Freezing one spin at a time: a lower bound for the dication of [12]annulene in the Hubbard model

The neutral parent is C₁₂H₁₂, with the SMILES C1=CC=CC=CC=CC=CC=C1. Its 12 carbons, numbered in that order, have one π orbital each, and the 12 bonds are 1–2–…–12 and 1–12. The Hamiltonian is H = −t Σ hᵢⱼ + U Σ nᵢ↑nᵢ↓, where hᵢⱼ = Σσ (c†ᵢσ cⱼσ + h.c.) hops along a bond. Here t = 1 and U = 1, so energies are in units of t.

We bound E₀, the lowest energy of this finite lattice model with 10 π electrons, from below using only 12×12 matrices.

Bounds are rounded outwards (lower ones down, upper ones up), unless marked “about”. Gaps and percentages come from the printed numbers.

The Hückel levels are ±2, ±1.732 (twice), ±1 (twice) and 0 (twice), so 10 free electrons close a shell below a gap of 1.000. Minimizing the one-body part and the interaction separately gives about −14.93. From above, the best determinant found gives −12.8448 and a Lanczos vector of spin 0 over 627,264 determinants gives E₀ ≤ −13.0270, a correlation energy of 0.1822.

Every multiplet has a state with five electrons of each spin. Write H = H↑ + H↓, where H↑ has the up spins' one-body terms and half of the interaction. The down electrons don't move in H↑ (a Falicov–Kimball model), so its minimum is found by freezing them on five atoms, raising those by 0.5, and filling the lowest five levels. H↓ has the same minimum. There are 792 patterns, in 38 symmetry classes, and all were bounded in interval arithmetic in <0.01 s. These are the lowest eight and the highest two. A bond is cut if just one of its ends holds a frozen electron.

frozen on | equivalent patterns | bonds cut | moving electrons there | energy ≥
{1, 3, 5, 8, 10} | 12 | 10 | 1.63 | −6.5410
{1, 3, 4, 6, 8} | 24 | 8 | 1.65 | −6.5331
{1, 3, 5, 7, 10} | 12 | 10 | 1.66 | −6.5309
{1, 2, 4, 6, 9} | 24 | 8 | 1.66 | −6.5277
{1, 2, 4, 7, 9} | 24 | 8 | 1.67 | −6.5267
{1, 3, 4, 6, 9} | 24 | 8 | 1.67 | −6.5262
{1, 2, 4, 6, 8} | 24 | 8 | 1.68 | −6.5234
{1, 3, 5, 7, 9} | 12 | 10 | 1.69 | −6.5223
{1, 2, 3, 6, 7} | 24 | 4 | 1.79 | −6.4942
{1, 2, 3, 4, 5} | 12 | 2 | 1.82 | −6.4885

With {1, 3, 5, 8, 10} frozen, the filled levels are −1.812, −1.588, −1.500, −0.860 and −0.781, and the next is 0.164. No pattern cuts more than its 10 bonds. Before rounding, the filled levels add up to the table's first energy, so E₀ ≥ 2×(−6.5410) = −13.0820. That closes 97% of the distance from −14.93 to the upper bound and leaves 30% of the correlation energy. A term Σ wᵢ(nᵢ↑ − nᵢ↓) can be moved from one half to the other, but all atoms are equivalent and the bound is concave in w, so that gains nothing. For other U and electron numbers N the same steps give:

U | N | a lowest pattern at w = 0 | bonds cut | E₀ ≥ | E₀ ≤ (determinant)
−4 | 10 | {1, 3, 5, 8, 10} | 10 | −27.316 | −24.872
0.5 | 10 | {1, 3, 5, 8, 10} | 10 | −13.948 | −13.886
2 | 10 | {1, 3, 5, 8, 10} | 10 | −11.644 | −10.761
4 | 10 | {1, 3, 4, 6, 9} | 8 | −9.639 | −7.275
8 | 10 | {1, 2, 4, 5, 9} | 6 | −7.944 | −4.863
16 | 10 | {1, 2, 3, 5, 6} | 4 | −6.967 | −4.019
1 | 8 | {1, 4, 7, 10} | 8 | −12.053 | −11.678
1 | 12 | {1, 3, 5, 7, 9, 11} | 12 | −12.655 | −12.047